Model of an ion on sidebands of two modes: which of two sectors lies lower

A doublet (σz = ±1, σ₊ = σ₋† = |↑⟩⟨↓|) couples to untruncated oscillators a and b. In units of a's quantum,
H = a†a + 1.25b†b + 0.5σz + 0.6(a²σ₊ + a†²σ₋) + (b†σ₊ + bσ₋).
E₁ is the lowest energy among the states that H connects to |0,0,↓⟩ (no quanta in a, none in b), and E₂ the same for |0,1,↓⟩. Enclose E₂ − E₁.

Bounds are rounded outwards (lower ones down, upper ones up), and pivots are rounded down. Gaps come from the printed numbers.

First sector. a²σ₊ annihilates |0,0,↓⟩, and b†σ₊ and a†²σ₋ alternately generate |0,0,↓⟩, |0,1,↑⟩, |2,1,↓⟩, |2,2,↑⟩, |4,2,↓⟩, …. In this chain d(n) = ⟨n|H|n⟩ and β(n) = ⟨n−1|H|n⟩², counting sites from 0.
|2j,j,↓⟩: d(2j) = 2j + 1.25j − 0.5 = 3.25j − 0.5, β(2j) = 0.36(2j)(2j−1).
|2j,j+1,↑⟩: d(2j+1) = 2j + 1.25(j+1) + 0.5 = 3.25j + 1.75, β(2j+1) = j+1.
Thus d = −0.5, 1.75, 2.75, 5, 6, 8.25, 9.25, 11.5, … and β = 0, 1, 0.72, 2, 4.32, 3, 10.8, 4, ….

Second sector. a²σ₊ annihilates |0,1,↓⟩, and b†σ₊ and a†²σ₋ alternately generate |0,1,↓⟩, |0,2,↑⟩, |2,2,↓⟩, |2,3,↑⟩, |4,3,↓⟩, ….
|2j,j+1,↓⟩: d(2j) = 2j + 1.25(j+1) − 0.5 = 3.25j + 0.75, β(2j) = 0.36(2j)(2j−1).
|2j,j+2,↑⟩: d(2j+1) = 2j + 1.25(j+2) + 0.5 = 3.25j + 3, β(2j+1) = j+2.
Thus d = 0.75, 3, 4, 6.25, 7.25, 9.5, 10.5, 12.75, … and β = 0, 2, 0.72, 3, 4.32, 4, 10.8, 5, ….

In the first sector, ψ = (50, −20, 5, −1) has Σψ² = 2926 and Σdψ² = −1250 + 700 + 68.75 + 5 = −476.25, and the links subtract 2(1000√1 + 100√0.72 + 5√2) ≥ 2183.8, so ⟨H⟩ ≤ (−476.25 − 2183.8)/2926 ≤ −0.909. For any weight q > 0, a link can lower the energy by at most qψ(n)² + (β/q)ψ(n−1)², by a completed square. So H ≥ diag R, with R(n) = d(n) − q(n) − β(n+1)/q(n+1) and q(0) = 0. In the second sector, q(2j) = 1.6(2j) and q(2j+1) = 1.6(j+2) give
R(2j) = 3.25j + 0.75 − 1.6(2j) − 0.625 = 0.05j + 0.125,
R(2j+1) = 3.25j + 3 − 1.6(j+2) − 0.225(2j+1) = 1.2j − 0.425.
Beyond site 3, R(n) ≥ R(4) = 0.225 ≥ x = 0.025, so there the pivots of H − x, eliminated inwards by p(n) = d(n) − x − β(n+1)/p(n+1), are at least q(n). From q(4) = 6.4, rounding down:
p(3): 6.225 − 4.32/6.4 → 5.55
p(2): 3.975 − 3/5.55 → 3.434
p(1): 2.975 − 0.72/3.434 → 2.765
p(0): 0.725 − 2/2.765 → 0.001
All are positive, so E₂ ≥ 0.025 > −0.909 ≥ E₁.

Conversely, for E₂, ψ = (50, −26, 6, −2) has Σψ² = 3216 and Σdψ² = 1875 + 2028 + 144 + 25 = 4072, and the links subtract 2(1300√2 + 156√0.72 + 12√3) ≥ 3983.2, so ⟨H⟩ ≤ (4072 − 3983.2)/3216 ≤ 0.028. For E₁, q(2j) = 1.6(2j) and q(2j+1) = 2.5(j+1) give
R(2j) = 3.25j − 0.5 − 1.6(2j) − 0.4 = 0.05j − 0.9,
R(2j+1) = 3.25j + 1.75 − 2.5(j+1) − 0.225(2j+1) = 0.3j − 0.975.
Beyond site 3, R(n) ≥ R(4) = −0.8 ≥ x = −0.911, and from q(4) = 6.4:
p(3): 5.911 − 4.32/6.4 → 5.236
p(2): 3.661 − 2/5.236 → 3.279
p(1): 2.661 − 0.72/3.279 → 2.441
p(0): 0.411 − 1/2.441 → 0.001
Hence 0.934 ≤ E₂ − E₁ ≤ 0.028 + 0.911 = 0.939.

With more digits, and the two gaps' sum relative to the splitting of about 0.936:
last site kept | E₁ | E₂ | both gaps/splitting | decided | time
1 | [−0.911, −0.880] | [0.023, 0.068] | 0.081 | yes | 6 ms
2 | [−0.9100, −0.9065] | [0.0252, 0.0323] | 0.011 | yes | 6 ms
3 | [−0.90982, −0.90940] | [0.02638, 0.02711] | 0.0012 | yes | 6 ms
4 | [−0.909804, −0.909776] | [0.026405, 0.026474] | 1.0e-4 | yes | 6 ms
So 0.936181 ≤ E₂ − E₁ ≤ 0.936278 from the last row, against 1.25 without the coupling. The last row's upper states have ⟨a†a⟩ ≈ 0.0206, ⟨b†b⟩ ≈ 0.153 and ⟨σz⟩ ≈ −0.714, against ⟨a†a⟩ ≈ 0.0276, ⟨b†b⟩ ≈ 1.22 and ⟨σz⟩ ≈ −0.588 (uncertified).

With the couplings scaled by λ:
λ | E₂ − E₁
0.25 | [1.22, 1.23]
0.5 | [1.15, 1.16]
0.75 | [1.04, 1.05]
1 | [0.936, 0.937]
1.25 | [0.818, 0.819]
1.5 | [0.702, 0.703]
2 | [0.493, 0.494]